Exactly solvable pieces for the spin-3/2 Heisenberg model on the frustrated bilayer triangular lattice, J = (2/3, 1, 1/2)

Spins 3/2 sit on the infinite frustrated bilayer triangular lattice. Its 2D cell has two sites (A1, A2), and A1(1,0) is A1 shifted by (1,0) cells. Each cell's 13 bonds form three symmetry classes:
class 1, J₁ = 2/3: A1–A1(1,0), A1–A1(0,1), A1–A1(1,−1), A2–A2(1,0), A2–A2(0,1), A2–A2(1,−1) (in a layer, making separate nets)
class 2, J₂ = 1: A1–A2 (rungs, making dimers)
class 3, J₃ = 1/2: A1–A2(1,0), A1–A2(−1,0), A1–A2(0,1), A1–A2(0,−1), A1–A2(1,−1), A1–A2(−1,1) (diagonals between the layers, making a connected net)
H = Σ J Sᵢ·Sⱼ counts each bond once, with ħ = 1. Bound the ground-state energy per site, e.

Decimal bounds are rounded outwards (lower ones down, upper ones up). Gaps and percentages come from the printed numbers.

Let cₖ be the mean of ⟨S·S⟩ over class k. The classes have 3, 1/2 and 3 bonds per site, so e = 2c₁ + (1/2)c₂ + (3/2)c₃. An operator inequality on a small piece, averaged over its symmetry copies, constrains c₁, c₂ and c₃ in any state. Minimizing e under such constraints gives a lower bound. A piece's sites are numbered as listed, and a sum of spins shares its letter with its quantum number.

Single bonds allow −15/4 ≤ c₁, c₂, c₃ ≤ 9/4, so e ≥ −15, with the optimum c = (−15/4, −15/4, −15/4).

Stars.
(a) On the seven-arm star {A1, A2, A1(1,0), A1(−1,0), A1(0,1), A1(0,−1), A1(1,−1), A1(−1,1)}, K = S₂+…+S₈ and T = S₁+K give S₁·K = (1/2)T(T+1) − (1/2)K(K+1) − 15/8, with minimum −69/4 at (K, T) = (21/2, 9) (next −63/4 at (19/2, 8), then −57/4 at (17/2, 7)). Its bonds 1–3, 1–4, 1–5, 1–6, 1–7, 1–8 (class 1) and 1–2 (class 2) give 6c₁ + c₂ ≥ −69/4, which the last optimum's −105/4 violates.
(b) The seven-arm star {A1, A2, A2(1,0), A2(−1,0), A2(0,1), A2(0,−1), A2(1,−1), A2(−1,1)} has the levels of (a). Its bonds 1–2 (class 2) and 1–3, 1–4, 1–5, 1–6, 1–7, 1–8 (class 3) give c₂ + 6c₃ ≥ −69/4, which the last optimum's −105/4 violates.
(c) On the 13-arm star {A1, A2, A1(1,0), A1(−1,0), A1(0,1), A1(0,−1), A2(1,0), A2(−1,0), A2(0,1), A2(0,−1), A1(1,−1), A1(−1,1), A2(1,−1), A2(−1,1)}, K = S₂+…+S₁₄ and T = S₁+K give S₁·K = (1/2)T(T+1) − (1/2)K(K+1) − 15/8, with minimum −123/4 at (K, T) = (39/2, 18) (next −117/4 at (37/2, 17), then −111/4 at (35/2, 16)). Its six class-1, one class-2 and six class-3 bonds give 6c₁ + c₂ + 6c₃ ≥ −123/4, which the last optimum's −195/4 violates.
By (a), (b) and (c), e = (1/4)(6c₁ + c₂) + (1/6)(c₂ + 6c₃) + (1/12)(6c₁ + c₂ + 6c₃) ≥ −69/16 − 23/8 − 41/16 = −39/4, now at c = (−9/4, −15/4, −9/4).

Simplices.
(d) On the triangle {A1, A1(1,0), A1(0,1)}, T = S₁+S₂+S₃ gives S₁·S₂ + S₁·S₃ + S₂·S₃ = (1/2)T(T+1) − 45/8, with minimum −21/4 at T = 1/2 (next −15/4 at 3/2, then −5/4 at 5/2). Its three bonds of class 1 give 3c₁ ≥ −21/4, which the last optimum's −27/4 violates.
(e) On the 6-site simplex {A1, A2, A1(1,0), A1(0,1), A2(1,0), A2(0,1)}, T = S₁+…+S₆ gives (the sum of all pairs' products among S₁, S₂, S₃, S₄, S₅, S₆) = (1/2)T(T+1) − 45/4, with minimum −45/4 at T = 0 (next −41/4 at 1, then −33/4 at 2). Its six class-1, three class-2 and six class-3 bonds give 6c₁ + 3c₂ + 6c₃ ≥ −45/4, which the last optimum's −153/4 violates.
By c₂ ≤ 9/4, (d) and (e), e = (1/4)(−c₂) + (1/6)(3c₁) + (1/4)(6c₁ + 3c₂ + 6c₃) ≥ −9/16 − 7/8 − 45/16 = −17/4, now at c = (−7/4, 9/4, −5/4).

Complete multipartite pieces gain nothing, as c = (−7/4, 9/4, −5/4) still satisfies all 36 inequalities kept for these pieces, which aren't listed here.

Pieces with weighted inner bonds.
(f) On the three-triangle windmill {A1, A1(1,0), A1(0,1), A1(−1,0), A1(−1,1), A1(0,−1), A1(1,−1)}, K = S₂+S₃, L = S₄+S₅, M = S₆+S₇, N = K+L+M and T = S₁+N give 4S₁·N + 3S₆·S₇ + 3S₄·S₅ + 3S₂·S₃ = 2T(T+1) − 2N(N+1) + (3/2)M(M+1) + (3/2)L(L+1) + (3/2)K(K+1) − 165/4, with minimum −195/4 at (K, L, M, N, T) = (1, 1, 1, 3, 3/2), (1, 1, 2, 4, 5/2), (1, 2, 2, 5, 7/2) and (2, 2, 2, 6, 9/2) (next −183/4), up to swapping like groups of sites. Its nine bonds of class 1, counted with their weights, give 33c₁ ≥ −195/4, which the last optimum's −231/4 violates.
(g) On the 8-site piece {A1(0,1), A2(0,1), A1(1,−1), A2(1,−1), A1, A2, A1(1,0), A2(1,0)}, K = S₁+S₂+S₃+S₄, L = S₅+S₆+S₇+S₈ and T = K+L give 4K·L + 7(S₅·S₆ + S₅·S₇ + S₅·S₈ + S₆·S₇ + S₆·S₈ + S₇·S₈) = 2T(T+1) + (3/2)L(L+1) − 2K(K+1) − 105/2, with minimum −189/2 at (K, L, T) = (6, 3, 3) and (6, 4, 2) (next −175/2 at (6, 2, 4) and (6, 5, 1)). Its ten class-1, two class-2 and ten class-3 bonds, counted with their weights, give 46c₁ + 14c₂ + 46c₃ ≥ −189/2, which the last optimum's −213/2 violates.
(h) On the 8-site piece {A1(0,1), A2(0,1), A1(1,−1), A2(1,−1), A1, A2, A1(1,0), A2(1,0)}, K = S₁+S₂, L = S₃+S₄, M = K+L, N = S₅+S₆+S₇+S₈ and T = M+N give 8M·N + 14(S₅·S₆ + S₅·S₇ + S₅·S₈ + S₆·S₇ + S₆·S₈ + S₇·S₈) + 7S₃·S₄ + 7S₁·S₂ = 4T(T+1) + 3N(N+1) − 4M(M+1) + (7/2)L(L+1) + (7/2)K(K+1) − 315/2, with minimum −315/2 at (K, L, M, N, T) = (0, 0, 0, 0, 0), (3, 3, 6, 3, 3) and (3, 3, 6, 4, 2) (next −309/2 at (2, 3, 5, 3, 2)), up to swapping like groups of sites. Its ten class-1, four class-2 and ten class-3 bonds, counted with their weights, give 92c₁ + 42c₂ + 92c₃ ≥ −315/2, which the last optimum's −363/2 violates.
By (f), (g) and (h), e = (1/66)(33c₁) + (17/644)(46c₁ + 14c₂ + 46c₃) + (1/322)(92c₁ + 42c₂ + 92c₃) ≥ −65/88 − 459/184 − 45/92 = −3767/1012, now at c = (−65/44, 9/4, −1277/1012).

Trial states give upper bounds.
Point the spins in a plane, with A1 at 0°, A2 at 0°, and turn them by 120° and 240° per cell along the two axes. Then c₁ = (9/4)cos 120°, c₂ = (9/4)cos 0° and c₃ = (9/4)cos 120°, so e ≤ −45/16 = −2.8125.
Put the whole cell up, reversing with each step along the second axis. Then 4 of 6, 0 of 1 and 4 of 6 bonds are antiparallel, so c = (−3/4, 9/4, −3/4) and e ≤ −3/2 = −1.5.
On each antiparallel bond of class 1, with i up and j down, now apply exp(−2iθ SˣᵢSʸⱼ), and write s = sin θ, u = cos θ. These gates commute, and a partner of spin S shortens a site's mean spin by u^(2S). Summing 2S over a site's partners gives m = 12. With g = uᵐ⁻¹, a gated bond's ⟨S·S⟩ is multiplied by gᵢgⱼ + s(gᵢ + gⱼ), and any other's by u^(2S) for each partner that its ends don't share:
  c₁ = (3/4)u¹² − (3/2)u²² − 3su¹¹
  c₂ = (9/4)u²⁴
  c₃ = −(3/4)u²⁴
At s = 0.12, c ≈ (−0.923697, 1.890562, −0.630187) and e ≤ −1.8473.

Each row keeps the pieces above it, except in the last column. Gaps run from the exact fractions above to the −45/16 of the coplanar state, relative to its magnitude.
pieces added | inequalities kept for these pieces (the strongest for each left side) | e ≥ | gap | e ≥ from these and single bonds
single bonds | 6 | −15.0000 | 433% | −15.0000
stars | 13 | −9.7500 | 247% | −9.7500
simplices | 6 | −4.2500 | 51% | −4.2500
complete multipartite pieces | 36 | −4.2500 | 51% | −4.7500
pieces with weighted inner bonds | 3366 | −3.7224 | 32% | −3.7224
The last column also rests on:
  5c₁ + c₂ + 3c₃ ≥ −45/4, from equal weights on the triangular bipyramid {A1, A2, A1(1,0), A1(0,1), A1(1,−1)}
  4c₁ + 2c₂ + 3c₃ ≥ −45/4, from equal weights on the triangular bipyramid {A2, A1(1,0), A1(0,1), A1, A2(1,0)}
  8c₁ + 2c₂ + 8c₃ ≥ −39/2, from equal weights on the complete multipartite graph of 1 + 1 + 1 + 1 + 3 sites {A1(1,0), A1(0,1), A2(1,0), A2(0,1), A1, A2, A1(1,1)}
  for complete multipartite pieces, e = (2/9)(5c₁ + c₂ + 3c₃) + (1/18)(4c₁ + 2c₂ + 3c₃) + (1/12)(8c₁ + 2c₂ + 8c₃) ≥ −5/2 − 5/8 − 13/8 = −19/4
Of the inequalities kept in all rows together, 3410 aren't printed above, as no bound in the table needs them.

So −3.7224 ≤ e ≤ −2.8125. The coplanar state, with c = (−9/8, 9/4, −9/8), leaves slack 93/8 in (f), 45/2 in (g) and 45 in (h). Multiplied by 1/66, 17/644 and 1/322, that is 19%, 65% and 15% of the gap of 3683/4048 (99% in all, owing to rounding). With e ≤ −45/16, single bonds and the lettered inequalities force −1.478 ≤ c₁ ≤ 0.343; c₂ ≥ −2.674; −3.082 ≤ c₃ ≤ 0.986.

Varying J₃ alone also uses:
  17c₁ + 8c₂ + 24c₃ ≥ −183/4, from weights 7 (1–2), 4 (1–3, 1–4, 1–5, 1–6, 2–3, 2–4, 2–5, 2–6) and 2 (3–4, 3–5, 3–6, 4–5, 4–6) on the 6-site piece {A1, A1(1,0), A2, A2(1,0), A2(0,1), A2(1,−1)}
  3c₁ + 12c₃ ≥ −93/4, from weights 2 (1–2, 1–3, 1–4, 1–5, 1–6, 1–7) and 1 (2–3, 4–5, 6–7) on the three-triangle windmill {A1, A2(1,0), A2(0,1), A2(−1,0), A2(−1,1), A2(0,−1), A2(1,−1)}
  9c₁ + 24c₃ ≥ −195/4, from weights 4 (1–2, 1–3, 1–4, 1–5, 1–6, 1–7) and 3 (2–3, 4–5, 6–7) on the three-triangle windmill {A1, A2(1,0), A2(0,1), A2(−1,0), A2(−1,1), A2(0,−1), A2(1,−1)}
  3c₁ + 2c₂ + 12c₃ ≥ −111/4, from weights 2 (1–2, 1–3, 1–4, 1–5, 1–6, 1–7, 1–8) and 1 (3–4, 5–6, 7–8) on the 8-site piece {A1, A2(0,1), A2, A2(−1,1), A2(1,0), A2(1,−1), A2(−1,0), A2(0,−1)}
  33c₁ + 4c₂ ≥ −231/4, from weights 4 (1–2, 1–3, 1–4, 1–5, 1–6, 1–7, 1–8) and 3 (3–4, 5–6, 7–8) on the 8-site piece {A1, A2, A1(1,0), A1(0,1), A1(−1,0), A1(−1,1), A1(0,−1), A1(1,−1)}
The bound is then a broken line:
J₃ | optimal c | e ≥
0 to 391/1527 | (−57/44, −15/4, 57/44) | −393/88 + (171/44)J₃
391/1527 to 23/63 | (−65/44, −9/4, 401/506) | −359/88 + (1203/506)J₃
23/63 to 2/3 | (−65/44, 9/4, −1277/1012) | −161/88 − (3831/1012)J₃
2/3 to 221/189 | (−521/460, 9/4, −739/460) | −1049/920 − (2217/460)J₃
221/189 to 11/7 | (−3/4, 145/84, −7/4) | −107/168 − (21/4)J₃
11/7 to 7/4 | (269/180, −353/180, −104/45) | 241/120 − (104/15)J₃
7/4 to 2 | (75/44, −9/4, −26/11) | 201/88 − (78/11)J₃